Freezing one spin at a time: a lower bound for a 16-site piece of the square lattice in the attractive Hubbard model

The sites, with one orbital each, lie on a square grid:

 1   2   3   4
 5   6   7   8   9
        10  11  12  13  14
                    15  16

The 21 nearest-neighbour bonds are 1–2–3–4, 5–6–7–8–9, 10–11–12–13–14, 15–16, 1–5, 2–6, 3–7, 4–8, 7–10, 8–11, 9–12, 13–15 and 14–16. The Hamiltonian is H = −Σ tᵢⱼhᵢⱼ + U Σ nᵢ↑nᵢ↓, where hᵢⱼ = Σσ (c†ᵢσ cⱼσ + h.c.) hops along a bond. The hopping tᵢⱼ is 0.5 on the diagonals 1–6, 2–5, 2–7, 3–6, 3–8, 4–7, 4–9, 6–10, 7–11, 8–10, 8–12, 9–11, 9–13, 12–15, 13–16 and 14–15, and 1 on the other bonds, with U = −4.

We bound E₀, the lowest energy of this finite lattice model with 14 electrons, from below using only 16×16 matrices.

Bounds are rounded outwards (lower ones down, upper ones up), unless marked “about”. Gaps and percentages come from the printed numbers.

The one-electron levels are −4.029, −2.995, −2.394, −1.295, −0.988, −0.047, 0.378, 0.469, 0.724, 0.885, 1.158, 1.372, 1.461, 1.658, 1.791 and 1.850, so 14 free electrons close a shell below a gap of 0.091. Minimizing the one-body part and the interaction separately gives about −50.74. From above, the best determinant found gives −37.771 and a matrix-product state of bond dimension 200 gives E₀ ≤ −39.796, a correlation energy of 2.025.

Every multiplet has a state with seven electrons of each spin. Write H = H↑ + H↓, where H↑ has the up spins' one-body terms and half of the interaction. The down electrons don't move in H↑ (a Falicov–Kimball model), so its minimum is found by freezing them on seven sites, lowering those by 2, and filling the lowest seven levels. H↓ has the same minimum. There are 11,440 patterns, and all were bounded in interval arithmetic in 0.8 s. These are the lowest eight and the highest two. A bond is cut if just one of its ends holds a frozen electron.

frozen on | equivalent patterns | nearest-neighbour bonds cut | moving electrons there | energy ≥
{2, 4, 5, 10, 12, 14, 15} | 1 | 16 | 5.40 | −20.6191
{2, 4, 5, 9, 10, 14, 15} | 1 | 15 | 5.37 | −20.5205
{3, 4, 5, 10, 12, 14, 15} | 1 | 14 | 5.32 | −20.5129
{2, 4, 5, 7, 11, 13, 16} | 1 | 19 | 5.42 | −20.4885
{2, 4, 5, 10, 12, 13, 16} | 1 | 15 | 5.38 | −20.4879
{1, 3, 4, 10, 12, 14, 15} | 1 | 14 | 5.33 | −20.4879
{2, 4, 5, 9, 10, 13, 16} | 1 | 16 | 5.40 | −20.4794
{1, 4, 6, 10, 12, 14, 15} | 1 | 16 | 5.41 | −20.4768
{6, 7, 8, 9, 12, 13, 15} | 1 | 9 | 4.72 | −19.0517
{4, 6, 7, 8, 10, 11, 15} | 1 | 8 | 5.12 | −19.0240

With {2, 4, 5, 10, 12, 14, 15} frozen, the filled levels are −4.784, −4.143, −3.529, −2.585, −2.449, −1.682 and −1.447, and the next is −0.151. Before rounding, the filled levels add up to the table's first energy, so E₀ ≥ 2×(−20.6191) = −41.2382. That closes 87% of the distance from −50.74 to the upper bound and leaves 71% of the correlation energy.

Nothing yet makes the frozen and the moving electrons share one density, as the two spins do at Sᶻ = 0 in any multiplet. Adding Σ wᵢ(nᵢ↑ − nᵢ↓) to H↑ and subtracting it from H↓ leaves H unchanged, and keeps the halves mirror images. A moving electron now pays wᵢ and a frozen one −wᵢ. The table gives densities per spin and site for the pattern above, each rounded on its own, and tuned values of w, with w₁ = 0.

site | frozen | moving | trial state | w
1 | 0 | 0.14 | 0.41 | 0
2 | 1 | 0.73 | 0.44 | 0.15
3 | 0 | 0.21 | 0.42 | 0.24
4 | 1 | 0.73 | 0.57 | 0.22
5 | 1 | 0.84 | 0.53 | −0.03
6 | 0 | 0.16 | 0.31 | 0.37
7 | 0 | 0.20 | 0.32 | 0.39
8 | 0 | 0.20 | 0.31 | 0.5
9 | 0 | 0.17 | 0.37 | 0.45
10 | 1 | 0.71 | 0.54 | 0.16
11 | 0 | 0.19 | 0.35 | 0.28
12 | 1 | 0.67 | 0.47 | 0.26
13 | 0 | 0.17 | 0.38 | 0.22
14 | 1 | 0.86 | 0.59 | 0.12
15 | 1 | 0.86 | 0.53 | 0.13
16 | 0 | 0.15 | 0.44 | 0.09

lowest patterns now | bonds cut | filled levels' sum ≥ | Σw over the pattern | energy ≥
{1, 3, 6, 9, 11, 13, 16} | 18 | −18.7767 | 1.65 | −20.4267
{1, 3, 6, 8, 10, 12, 16} | 19 | −18.8067 | 1.62 | −20.4267
{1, 3, 8, 10, 12, 14, 15} | 18 | −19.0163 | 1.41 | −20.4263
{2, 4, 5, 7, 11, 13, 16} | 19 | −19.1051 | 1.32 | −20.4251
{1, 3, 6, 9, 10, 13, 16} | 17 | −18.8948 | 1.53 | −20.4248
{1, 6, 8, 10, 12, 14, 15} | 18 | −18.8842 | 1.54 | −20.4242

So E₀ ≥ 2×(−20.4267) = −40.8534, and the gap shrinks by 27%, to 52% of the correlation energy. For other U and electron numbers N the same steps give:

U | N | a lowest pattern at w = 0 | bonds cut | E₀ ≥ | with tuned w | E₀ ≤ (determinant)
0.5 | 14 | {7, 8, 9, 13, 14, 15, 16} | 7 | −21.517 | −21.378 | −21.178
2 | 14 | {1, 6, 7, 8, 11, 13, 16} | 15 | −18.553 | −18.270 | −16.833
4 | 14 | {1, 6, 7, 8, 11, 13, 16} | 15 | −15.806 | −15.483 | −12.372
8 | 14 | {1, 6, 7, 8, 9, 14, 15} | 13 | −12.611 | −12.250 | −8.243
16 | 14 | {5, 6, 7, 8, 9, 14, 15} | 11 | −9.892 | −9.613 | −5.435
−4 | 8 | {4, 6, 11, 13} | 11 | −28.458 | −28.262 | −25.787
−4 | 10 | {2, 4, 10, 12, 16} | 12 | −33.357 | −32.993 | −30.153
−4 | 12 | {2, 4, 5, 10, 12, 16} | 14 | −37.526 | −37.083 | −34.040
−4 | 16 | {1, 3, 4, 6, 10, 12, 14, 15} | 17 | −44.349 | −44.296 | −41.047
−4 | 18 | {1, 2, 4, 5, 9, 10, 12, 14, 15} | 14 | −47.252 | −47.142 | −44.168
−4 | 20 | {1, 2, 4, 5, 9, 10, 11, 14, 15, 16} | 12 | −50.154 | −49.908 | −47.261